Order of two Bloch levels at Γ in an orthorhombic lattice with space group Pnna

A particle in the infinite continuum has H = −∇² + V, with

V = C₁ + C₂ + 0.6 C₃
C₁ = cos y cos z
C₂ = cos x sin y sin z
C₃ = sin 2x sin y

The coordinates are the phases bᵢ·r of the cell's reciprocal basis, so ∇² = ∂x² + 0.75∂y² + 1.25∂z², with energies in units of ħ²b₁²/2m. Reciprocal vectors G = (h, j, l) have integer entries, and |G|² = h² + 0.75j² + 1.25l².

At Bloch vector k = (0, 0, 0), sector A is odd under (x, y, z) → (−x, y + π, z + π), (x + π, −y + π, z + π) and (−x + π, y + π, −z + π). Sector B is even under (x + π, y, −z), and odd under (−x, y + π, z + π) and (−x + π, −y, z). Bound their lowest levels, E_A and E_B, and Δ = E_B − E_A.

Bounds are rounded outwards (lower ones down, upper ones up). Percentages, and bounds on Δ for this V, come from the printed numbers.

Term by term V ≥ −(1×1 + 1×1 + 0.6×1) = −2.6, and subdividing the cell proves V ≥ v = −1.39.

Sector A has symmetrized waves of kinetic energy 0.75, 1.25, 3, …, of which eight are needed.

function | kinetic energy t | mean square
f₁ = cos y | 0.75 | 1/2
f₂ = cos z | 1.25 | 1/2
f₃ = cos 2y cos z | 4.25 | 1/4
f₄ = cos x sin 2y sin z | 5.25 | 1/8
f₅ = cos y cos 2z | 5.75 | 1/4
f₆ = sin 2x sin y cos z | 6 | 1/8
f₇ = cos x sin y sin 2z | 6.75 | 1/8
f₈ = sin 2x sin 2y | 7 | 1/4

C₁f₁ = (1/2) f₂ + (1/2) f₃
C₂f₁ = (1/2) f₄
C₃f₁ = (1/2) f₈
Vf₁ = 0.5 f₂ + 0.5 f₃ + 0.5 f₄ + 0.3 f₈
C₁f₂ = (1/2) f₁ + (1/2) f₅
C₂f₂ = (1/2) f₇
C₃f₂ = f₆
Vf₂ = 0.5 f₁ + 0.5 f₅ + 0.6 f₆ + 0.5 f₇

So f₁ has energy θ = 0.75, and squared couplings (after normalization) w₂ = 0.5² = 0.25, w₃ = 0.5²/2 = 0.125, w₄ = 0.5²/4 = 0.0625 and w₈ = 0.3²/2 = 0.045. Orthogonal to f₁ and f₂, H ≥ t + v ≥ 3 − 1.39 = 1.61. So E = 0.36 is a lower bound if the Schur complement of H − E on f₁ and f₂ is nonnegative. Each other function lowers that by at most the product of its couplings over t + v − E, which leaves 1/2 × [[a, b], [b, c]], with
a = 0.39 − 0.125/2.5 − 0.0625/3.5 − 0.045/5.25 ≥ 0.313
c = 0.89 − 0.125/4 − 0.09/4.25 − 0.0625/5 ≥ 0.825
b = 0.5
As a > 0 and ac ≥ b², E_A ≥ 0.36. From above, f₁ + u f₂ has energy (0.75 + u + 1.25 u²)/(1 + u²), and u = −0.62 gives E_A ≤ 0.45.

Sector B starts at t = 0.75, 2.25, 3, …, of which twelve are needed.

function | t | mean square
g₁ = sin y | 0.75 | 1/2
g₂ = cos x sin z | 2.25 | 1/4
g₃ = sin x sin y sin z | 3 | 1/8
g₄ = sin 2x | 4 | 1/2
g₅ = sin 2y cos z | 4.25 | 1/4
g₆ = cos 2x sin y | 4.75 | 1/4
g₇ = cos x cos 2y sin z | 5.25 | 1/8
g₈ = sin y cos 2z | 5.75 | 1/4
g₉ = cos x cos y sin 2z | 6.75 | 1/8
g₁₀ = sin 2x cos 2y | 7 | 1/4
g₁₁ = cos 2x sin y cos 2z | 9.75 | 1/8
g₁₂ = sin 3x sin y sin z | 11 | 1/8

C₁g₁ = (1/2) g₅
C₂g₁ = (1/2) g₂ − (1/2) g₇
C₃g₁ = (1/2) g₄ − (1/2) g₁₀
Vg₁ = 0.5 g₂ + 0.3 g₄ + 0.5 g₅ − 0.5 g₇ − 0.3 g₁₀
C₁g₂ = (1/2) g₉
C₂g₂ = (1/4) g₁ + (1/4) g₆ − (1/4) g₈ − (1/4) g₁₁
C₃g₂ = (1/2) g₃ + (1/2) g₁₂
Vg₂ = 0.25 g₁ + 0.3 g₃ + 0.25 g₆ − 0.25 g₈ + 0.5 g₉ − 0.25 g₁₁ + 0.3 g₁₂

Here θ = 0.75, and w₂ = 0.5²/2 = 0.125, w₄ = 0.3² = 0.09, w₅ = 0.5²/2 = 0.125, w₇ = 0.5²/4 = 0.0625 and w₁₀ = 0.3²/2 = 0.045. Keeping g₁ and g₂, with E = 0.545 below 3 − 1.39:
a = 0.205 − 0.09/2.065 − 0.125/2.315 − 0.0625/3.315 − 0.045/5.065 ≥ 0.0796
c = 0.8525 − 0.0225/1.065 − 0.03125/2.815 − 0.03125/3.815 − 0.0625/4.815 − 0.015625/7.815 − 0.0225/9.065 ≥ 0.7946
b = 0.25
As a > 0 and ac ≥ b², E_B ≥ 0.545. From above, g₁ + u g₂ has energy (0.75 + 0.5 u + 1.125 u²)/(1 + 0.5 u²), and u = −0.32 gives E_B ≤ 0.671.

So far 0.095 ≤ Δ ≤ 0.311, which already puts A lower. Now let P project on a sector's n functions of least kinetic energy, listed above or not. Ritz's upper bound ignores the rest. Schur's lower bound keeps the couplings to them, but lowers V to −1.39 among them. Aronszajn's lowers W = V + 1.39 ≥ 0 to WP(PWP)⁻¹PW, and also bounds the second level, which Temple's inequality needs.

sector | n | Ritz (upper) | Schur | Aronszajn | Temple | (upper − best lower)/splitting | time
A | 1 | 0.75 | −0.38 | −0.22 | −2.28 | 490% | 5 ms
A | 3 | 0.441 | 0.367 | 0.372 | 0.201 | 35% | 5 ms
A | 7 | 0.408 | 0.383 | 0.385 | 0.308 | 12% | 5 ms
A | 16 | 0.38925 | 0.38894 | 0.38895 | 0.38635 | 0.15% | 6 ms
A | 36 | 0.388994 | 0.388977 | 0.388977 | 0.388760 | 0.0086% | 9 ms
A | 80 | 0.38897861 | 0.38897858 | 0.38897858 | 0.38897807 | 1.5×10⁻⁵% | 25 ms
B | 1 | 0.75 | 0.37 | 0.43 | −0.43 | 162% | 5 ms
B | 3 | 0.67 | 0.54 | 0.55 | 0.44 | 61% | 5 ms
B | 7 | 0.597 | 0.583 | 0.584 | 0.554 | 6.6% | 5 ms
B | 16 | 0.5881 | 0.5866 | 0.5867 | 0.5801 | 0.71% | 6 ms
B | 36 | 0.586893 | 0.586834 | 0.586835 | 0.586347 | 0.029% | 8 ms
B | 81 | 0.58683924 | 0.58683911 | 0.58683911 | 0.58683720 | 6.6×10⁻⁵% | 17 ms

Hence 0.19786050 ≤ Δ ≤ 0.19786066, and A is lower. Among all the levels at this k (uncertified), E_A is band 2 and E_B is band 3.

First-order perturbation theory gives Δ = 0, missing the splitting. Second order gives 0.75 − 0.25/0.5 − 0.125/3.5 − 0.0625/4.5 − 0.045/6.25 ≈ 0.19320 for A, which is provably too low, by about 99% of |Δ|. For B it gives 0.75 − 0.125/1.5 − 0.09/3.25 − 0.125/3.5 − 0.0625/4.5 − 0.045/6.25 ≈ 0.58217, which is provably too low, by about 2.4% of |Δ|.

By Hellmann–Feynman, ⟨C⟩ is a level's slope in that term's amplitude. Every term has mean 0 in f₁ and g₁. The means in the converged states are uncertified, and the last column is proved.

term | mean in state A | in state B | Δ without the term
C₁ | −0.50 | −0.07 | [−0.109, −0.108]
C₂ | −0.02 | −0.18 | [0.279, 0.280]
C₃ | −0.03 | −0.12 | [0.224, 0.225]

Removing C₁ reverses the order.